Is Seidl's plan optimal for four electrons with a softened Coulomb repulsion?

On a continuous line, the unit cells from x = 0 to 10 have constant densities ρ = A 0.1, B 0.15, C 0.25, D 0.45, E 0.75, F 0.65, G 0.75, H 0.45, J 0.3, K 0.15. Pairs at distance d repel with w = 1/√(d² + 4). V is the least mean repulsion of any plan, a joint distribution of the 4 positions with density ρ.

Bounds on V are rounded outwards (lower ones down, upper ones up), and percentages come from the printed numbers. Numbers after “at least” are rounded down, and those after “within” up, as is the constant κ.

With ∫xρ = 21.65 and ∫x²ρ ≈ 134.833, the mean d² of a pair is at most (2/3)(134.833 − 468.723/4) ≈ 11.77, which would need a fixed centre of mass. As w is falling and convex in d², V ≥ 1.510.

The running totals of ρ are 0.1, 0.25, 0.5, 0.95, 1.7, 2.35, 3.1, 3.55, 3.85, 4. Seidl's plan puts particles where they reach t, t + 1, t + 2 and t + 3, for t uniform in (0, 1), moving linearly through
t | positions | repulsion, at the unrounded positions
0 | 0, 4.07, 5.46, 6.87 | 1.642
0.1 | 1, 4.2, 5.62, 7 | 1.732
0.25 | 2, 4.4, 5.85, 7.33 | 1.814
0.35 | 2.4, 4.53, 6, 7.56 | 1.839
0.5 | 3, 4.73, 6.2, 7.89 | 1.885
0.55 | 3.11, 4.8, 6.27, 8 | 1.885
0.7 | 3.44, 5, 6.47, 8.5 | 1.856
0.85 | 3.78, 5.23, 6.67, 9 | 1.834
0.95 | 4, 5.38, 6.8, 9.67 | 1.774
1 | 4.07, 5.46, 6.87, 10 | 1.740
Integrating over t gives V ≤ 1.815661. The plan would be optimal if w were convex in d, but w is concave below d ≈ 1.41. The tangent at d = 2.55 stays under w down to 0, and using it on that stretch makes w convex and gives V ≥ 1.786896. The two differ because neighbours come within 1.39.

A plan on cell centres becomes a continuous one, with the same distances, when all particles slide together across their cells. This one gives V ≤ 1.836:
probability | cells | d | repulsion, rounded
0.1 | AEFH | 4, 5, 7, 1, 3, 2 | 0.2236 + 0.1857 + 0.1374 + 0.4472 + 0.2774 + 0.3536 = 1.6249
0.15 | BEFH | 3, 4, 6, 1, 3, 2 | 0.2774 + 0.2236 + 0.1581 + 0.4472 + 0.2774 + 0.3536 = 1.7373
0.1 | CEGG | 2, 4, 4, 2, 2, 0 | 0.3536 + 0.2236 + 0.2236 + 0.3536 + 0.3536 + 0.5000 = 2.0080
0.05 | CEGH | 2, 4, 5, 2, 3, 1 | 0.3536 + 0.2236 + 0.1857 + 0.3536 + 0.2774 + 0.4472 = 1.8411
0.1 | CFFH | 3, 3, 5, 0, 2, 2 | 0.2774 + 0.2774 + 0.1857 + 0.5000 + 0.3536 + 0.3536 = 1.9477
0.05 | DEGH | 1, 3, 4, 2, 3, 1 | 0.4472 + 0.2774 + 0.2236 + 0.3536 + 0.2774 + 0.4472 = 2.0264
0.2 | DEGJ | 1, 3, 5, 2, 4, 2 | 0.4472 + 0.2774 + 0.1857 + 0.3536 + 0.2236 + 0.3536 = 1.8411
0.05 | DFGJ | 2, 3, 5, 1, 3, 2 | 0.3536 + 0.2774 + 0.1857 + 0.4472 + 0.2774 + 0.3536 = 1.8949
0.15 | DFGK | 2, 3, 6, 1, 4, 3 | 0.3536 + 0.2774 + 0.1581 + 0.4472 + 0.2236 + 0.2774 = 1.7373
0.05 | EEGJ | 0, 2, 4, 2, 4, 2 | 0.5000 + 0.3536 + 0.2236 + 0.3536 + 0.2236 + 0.3536 = 2.0080

For a lower bound, take any plan and round each coordinate up or down at random, independently and without bias, to a mesh of spacing h. That adds a variance of h²/6 on average, so if w″ ≤ κ the repulsion rises by at most κh²/6 for each pair, or κh² in all. Here w″ peaks at d² = 6, and κ = 0.0253 suffices. Whatever the plan, each cell's weight goes equally to its ends, giving node occupations m. So for any potential u on the nodes, the rounded plan costs at least the mesh bound, Σmu + min(repulsion − Σu), minimized over all their configurations. For h = 1, with an optimal u rounded:
x = 0, 1, 2, 3, 4, 5, 6, 7, 8, 9, 10: m = 0.05, 0.125, 0.2, 0.35, 0.6, 0.7, 0.7, 0.6, 0.375, 0.225, 0.075; u = 0, 0.102, 0.244, 0.401, 0.593, 0.672, 0.645, 0.556, 0.374, 0.216, 0.074
Rounded down, Σmu is 2.0076 and the minimum is −0.1979, with particles at 2, 5, 6 and 8.

Finer meshes, with upper bounds from sliding plans across cells of side h (the best of which stands for V in gap/V), give
h | nodes | mesh bound | κh², rounded up | V ≥ | V ≤ | gap/V | time
1 | 11 | 1.809 | 0.026 | 1.783 | 1.836 | 2.9% | 0.02 s
1/2 | 21 | 1.8152 | 0.0064 | 1.8088 | 1.8207 | 0.66% | 0.03 s
1/4 | 41 | 1.8152 | 0.0016 | 1.8136 | 1.8173 | 0.20% | 0.2 s
1/8 | 81 | 1.81546 | 0.00040 | 1.81506 | 1.81601 | 0.052% | 2 s
1/16 | 161 | 1.815525 | 0.000099 | 1.815426 | 1.815673 | 0.014% | 22 s

The best of these bounds are 1.815426 ≤ V ≤ 1.815661, so Seidl's plan is within 0.013%, but not proved optimal. Changing the range in w = 1/√(d² + s), and taking the better of the mesh h = 1/8 and the bounds from Seidl's plan:
s | V ≥ | V ≤ | Seidl's plan | which is
0.25 | 2.4905 | 2.4906 | 2.4906 | optimal, as the tangent at d = 0.64 leaves w unchanged at all its distances
1 | 2.2774 | 2.2775 | 2.2775 | optimal, as the tangent at d = 1.28 leaves w unchanged at all its distances
9 | 1.4594 | 1.4598 | 1.4649 | too high by at least 0.34%
36 | 0.88699 | 0.88709 | 0.89198 | too high by at least 0.55%